A Lovász matrix for a compass model on a square with a triangular roof

Each site has a spin ½ with Pauli matrices X, Y, Z, and a string is a product of these. Enclose the lowest eigenvalue E₀ of
  H = Z₁Z₂ + 3Y₁Y₄ + 2X₁X₅ + X₂X₃ + Y₂Y₅ + Z₃Z₄

Bounds are rounded outwards (lower ones down, upper ones up). Percentages come from the rounded numbers as printed.

These terms anticommute:
  Z₁Z₂ with Y₁Y₄, X₁X₅, X₂X₃, Y₂Y₅
  Y₁Y₄ with X₁X₅, Z₃Z₄
  X₁X₅ with Y₂Y₅
  X₂X₃ with Y₂Y₅, Z₃Z₄
On any set of mutually anticommuting strings P, Σ⟨P⟩² ≤ 1, because the operator Σ⟨P⟩P has the mean Σ⟨P⟩² and squares to that same number. These inequalities can be added with weights. The weighted sets
  1 × {Y₁Y₄, Z₃Z₄}
  2 × {Z₁Z₂, Y₁Y₄, X₁X₅}
  1 × {Z₁Z₂, X₂X₃, Y₂Y₅}
add up to 3⟨Z₁Z₂⟩² + 3⟨Y₁Y₄⟩² + 2⟨X₁X₅⟩² + ⟨X₂X₃⟩² + ⟨Y₂Y₅⟩² + ⟨Z₃Z₄⟩² ≤ 4. By Cauchy–Schwarz, with each squared coupling divided by its coefficient in that sum,
  ⟨H⟩² ≤ 4·(1/3 + 9/3 + 4/2 + 1 + 1 + 1) = 100/3,
so E₀ ≥ −10√3/3 ≥ −5.7736.

The strings Y₁Y₄, Z₃Z₄, X₂X₃, Y₂Y₅, X₁X₅ form an odd cycle in which only neighbours anticommute, so such sets need not be optimal. Write H = Σ hₖPₖ, in the order of H's terms. For a real symmetric N ⪰ 0, the operator Σ NₖₗPₖPₗ is a sum of squares, and the entries of anticommuting pairs drop out of it. With Nₖₗ = −5hₖhₗ for commuting pairs, take N =
  [3, −1, 4, −1, 3, −5]
  [−1, 20, 7, −15, −15, 1]
  [4, 7, 13, −10, −1, −10]
  [−1, −15, −10, 14, 9, 4]
  [3, −15, −1, 9, 14, −5]
  [−5, 1, −10, 4, −5, 11]
It is positive semidefinite, since
  xᵀNx = (1/3)(3x₁ − x₂ + 4x₃ − x₄ + 3x₅ − 5x₆)² + (1/24)(−2x₂ − 10x₃ + 7x₄ + 8x₆)² + (1/11)(−14x₂ − 5x₃ + 10x₄ + 11x₅)² + (1/2376)(50x₂ + 54x₃ − 53x₄)² + (1/1836)(34x₂ − 49x₄)² + (3/68)x₄².
All cross terms cancel in 5H² + Σ NₖₗPₖPₗ = 5·17 + 75. So H² ≤ 32 and E₀ ≥ −4√2 ≥ −5.6569.

For an upper bound, take these blocks side by side (unnormalized, with Z = 1 on ↑):
  2|↑↑↑⟩ + 2i|↑↑↓⟩ + 3i|↑↓↑⟩ + 3|↑↓↓⟩ − 5i|↓↑↑⟩ − 5|↓↑↓⟩ on sites 1, 4 and 5, with ⟨Z₁⟩ = −6/19, ⟨Z₄⟩ = 10/19, ⟨Y₅⟩ = ⟨Y₁Y₄⟩ = −15/19, ⟨X₁X₅⟩ = −10/19
  −i|↑↑⟩ + 4|↑↓⟩ − |↓↑⟩ + 3i|↓↓⟩ on sites 2 and 3, with ⟨Y₂⟩ = 22/27, ⟨Z₂⟩ = 7/27, ⟨Z₃⟩ = −23/27, ⟨X₂X₃⟩ = −14/27
A term's mean is the product of its parts' means in the blocks. This gives ⟨H⟩ = (−6/19)·(7/27) + 3·(−15/19) + 2·(−10/19) − 14/27 + (22/27)·(−15/19) + (−23/27)·(10/19) = −2623/513 ≤ −5.1130.

Hence −5.6569 ≤ E₀ ≤ −5.1130, a gap of 11% of the trial energy's depth below the spectrum's mean (at 0). Numerically (uncertified) E₀ ≈ −5.3537, so the lower bound has 56% of the slack.